A particle in a floor plan of ten rectangles

· A B ·
C D E F
G H I J

The columns are 2, 2, 2 and 2 wide, and the rows, from the top, 1, 1 and 1 high. Bound the lowest eigenvalue λ of the continuum −∇² in the lettered region, with ψ = 0 on its walls. How much does λ rise when one rectangle is removed?

Bounds, including those on each rise, are rounded outwards (lower ones down, upper ones up). Gaps and rises come from the printed bounds.

Enlarging the region lowers λ, so the enclosing 8×3 box gives λ ≥ π²(1/64 + 1/9) ≥ 1.250. Rounding it into a disc of the same area 20 also lowers it (Faber–Krahn), so λ ≥ 2.4048²π/20 ≥ 0.9084. Along a wall-to-wall chord of length ℓ, the kinetic energy is at least π²/ℓ² per unit probability. Summed over the axis-parallel chords through a point, 1/ℓ² is 1/64 + 1/9 = 73/576 in D, E, H and I; 1/16 + 1/9 = 25/144 in A and B; 1/64 + 1/4 = 17/64 in C, F, G and J. So λ ≥ 73π²/576 ≥ 1.250.

The inscribed 4×3 rectangle ABDEHI gives λ ≤ 25π²/144 ≤ 1.714. A better trial state mixes the normalized ground states of two rectangles, each extended by zero: u₁ on ABDEHI (4×3, level 1.714) and u₂ on CDEFGHIJ (8×2, level 2.622). Where they overlap, (∫uᵢuⱼ, ∫∇uᵢ·∇uⱼ) is (0.687, 0.861) for u₁u₂. These are rounded to the safe side, and ψ = 10u₁ + 3u₂ has ∫ψ² ≥ 150.22 and ∫|∇ψ|² ≤ 246.658, so λ ≤ 1.642.

Hersch's method gives each shared edge its own number p, and adds p∫ψ² over that edge to the energy on one side and −p∫ψ² on the other, which changes nothing in total. Each rectangle then separates into intervals with these Robin coefficients at their ends (∞ at walls), and λ is at least the lowest rectangle's level. The table gives each interval's two coefficients and its ground state, with rounded constants and coordinates measured within the rectangle, and adds up the exact levels, each rounded down.

rectangle | x ends: ground state | y ends: ground state | level ≥
A | (∞, 0): sin(πx/4) | (−0.7, ∞): sin(0.921(1−y)) | 0.616 + 0.847 = 1.463
B | (0, ∞): cos(πx/4) | (−0.7, ∞): sin(0.921(1−y)) | 0.616 + 0.847 = 1.463
C | (∞, −1.25): sinh(1.23x) | (0.28, ∞): sin(1.73(1−y)) | −1.518 + 2.996 = 1.478
D | (1.25, 0): cos(0.571(2−x)) | (0.56, 0.7): cos(1.07y − 0.48) | 0.326 + 1.134 = 1.460
E | (0, 1.25): cos(0.571x) | (0.56, 0.7): cos(1.07y − 0.48) | 0.326 + 1.134 = 1.460
F | (−1.25, ∞): sinh(1.23(2−x)) | (0.28, ∞): sin(1.73(1−y)) | −1.518 + 2.996 = 1.478
G | (∞, −0.75): sinh(0.644x) | (∞, −0.28): sin(1.37y) | −0.415 + 1.874 = 1.459
H | (0.75, 0): cos(0.494(2−x)) | (∞, −0.56): sin(1.10y) | 0.244 + 1.209 = 1.453
I | (0, 0.75): cos(0.494x) | (∞, −0.56): sin(1.10y) | 0.244 + 1.209 = 1.453
J | (−0.75, ∞): sinh(0.644(2−x)) | (∞, −0.28): sin(1.37y) | −0.415 + 1.874 = 1.459

Hence λ ≥ 1.453, set by H and I. Subdividing tightens this. Each row below uses the optimal p on its grid for the lower bound, and Rayleigh–Ritz with piecewise biquadratic functions for the upper one. Graded parts grow as 1:3:5:… from both ends.

parts per side | numbers p | functions | lower | upper | gap/upper | time
1 | 13 | 27 | 1.460 | 1.527 | 4.4% | 7 ms
2 equal | 66 | 133 | 1.482 | 1.517 | 2.3% | 20 ms
4 equal | 292 | 585 | 1.496 | 1.513 | 1.1% | 30 ms
8 equal | 1224 | 2449 | 1.5042 | 1.5117 | 0.50% | 0.1 s
8 graded | 1224 | 2449 | 1.5073 | 1.5110 | 0.24% | 0.1 s
16 graded | 5008 | 10017 | 1.5098 | 1.5109 | 0.073% | 0.6 s

The certificate's 1.453 closes 78% of the gap between the chords' 1.250 and the upper bound 1.5109.

Removing a rectangle can only raise λ. The same method encloses the new level, here for four of the rectangles, favouring the well-occupied ones, beside the (uncertified) probability that each held before. Rises are measured from [1.5098, 1.5109].

removed | probability | lower | upper | rise
A | 8.2% | 2.110 | 2.116 | 39% to 41%
C | 1.1% | 1.587 | 1.589 | 5.0% to 5.3%
D | 29% | 2.480 | 2.488 | 64% to 65%
H | 10% | 2.157 | 2.166 | 42% to 44%